Certified correlations of the spin-1 Heisenberg chain with three-site exchange

Each site n ∈ ℤ has a spin Sₙ of length 1 (ħ = 1), and

H = Σₙ [Sₙ·Sₙ₊₁ + 0.1 {Sₙ·Sₙ₊₁, Sₙ₊₁·Sₙ₊₂}],

where braces are an anticommutator. Bound the mean of O = Sₙ·Sₙ₊₂, averaged over n, in every ground state, and then other correlations.

Bounds are rounded outwards (lower ones down, upper ones up). Widths come from the printed bounds.

The spectrum of O runs from −2 to 1. A matrix-product state of bond dimension χ = 48 has energy at most U = −1.0872 per site. A ground state of H is a trial state for H + tΣₙO, so if that operator's energy is at least L(t), then t⟨O⟩ ≥ L(t) − U.

For t = 0.25, that operator is the sum of the translates of

K = 0.5 S₁·S₂ + 0.5 S₂·S₃ + 0.1 {S₁·S₂, S₂·S₃} + 0.25 S₁·S₃.

The sectors of K begin at −1.05 for total spin 0, −1.05 for 1, −0.35 for 2 and 1.45 for 3. So ⟨O⟩ ≥ (−1.05 + 1.0872)/0.25 ≥ 0.148.

Averaged over translations, any state's density matrix on S₁…S₆ has equal marginals on its first and last five spins. Minimizing the energy over all such matrices, at round values of t picked with hindsight from the optimization below, gives:

t | L(t) | ⟨O⟩
−1 | −2.063 | ≤ 0.976
−0.5 | −1.575 | ≤ 0.976
−0.2 | −1.2918 | ≤ 1.023
0.1 | −1.0454 | ≥ 0.418
0.2 | −1.0001 | ≥ 0.435
0.5 | −1.171 | ≥ −0.168

With t optimized for each side, and shown rounded, the interval closes as follows. Each row rests on separate certificates, which are not printed. At infinite t, H drops out, which leaves a bound on O alone, such as an end of its spectrum. Widths are fractions of the operator's spectral range.

cluster | L(0) | best t (lower, upper) | ⟨O⟩ | width | time
S₁S₂S₃ | −1.159 | 0.20, −∞ | 0.435 to 1 | 19% | 0.04 s
S₁…S₄ | −1.159 | 0.20, −∞ | 0.435 to 1 | 19% | 0.06 s
S₁…S₅ | −1.119 | 0.151, −0.663 | 0.465 to 0.973 | 17% | 0.09 s
S₁…S₆ | −1.119 | 0.151, −0.66 | 0.465 to 0.973 | 17% | 0.2 s

Without any U, S₁…S₆ allows −1.501 to 1; with U = −0.79999 (χ = 1), −0.707 to 1; with U = −1.028 (χ = 2), 0.139 to 1; with U = −1.0778 (χ = 4), 0.406 to 0.985.

The same method bounds other means. The last two columns, from the density matrix that gives L(0) and from the trial state, are uncertified.

operator | spectral range | proved on S₁…S₆ | width | at L(0) | trial state
Sₙ·Sₙ₊₁ | 3 | −1.437 to −1.231 | 6.9% | −1.386 | −1.347
{Sₙ·Sₙ₊₁, Sₙ₊₁·Sₙ₊₂} | 7 | 1.445 to 3.487 | 29% | 2.681 | 2.593
(Sₙ·Sₙ₊₁)² | 3 | 2.473 to 2.862 | 13% | 2.734 | 2.618
Sₙ·Sₙ₊₂ | 3 | 0.465 to 0.973 | 17% | 0.799 | 0.745
Sₙ·Sₙ₊₃ | 3 | −1.171 to −0.417 | 25% | −0.824 | −0.632
Sₙ·Sₙ₊₄ | 3 | 0.266 to 0.973 | 24% | 0.799 | 0.508

These averages over n have consequences. The spins Sₙ and Sₙ₊₁ are entangled for at least some n, as −1.231 < −1, the limit for separable states.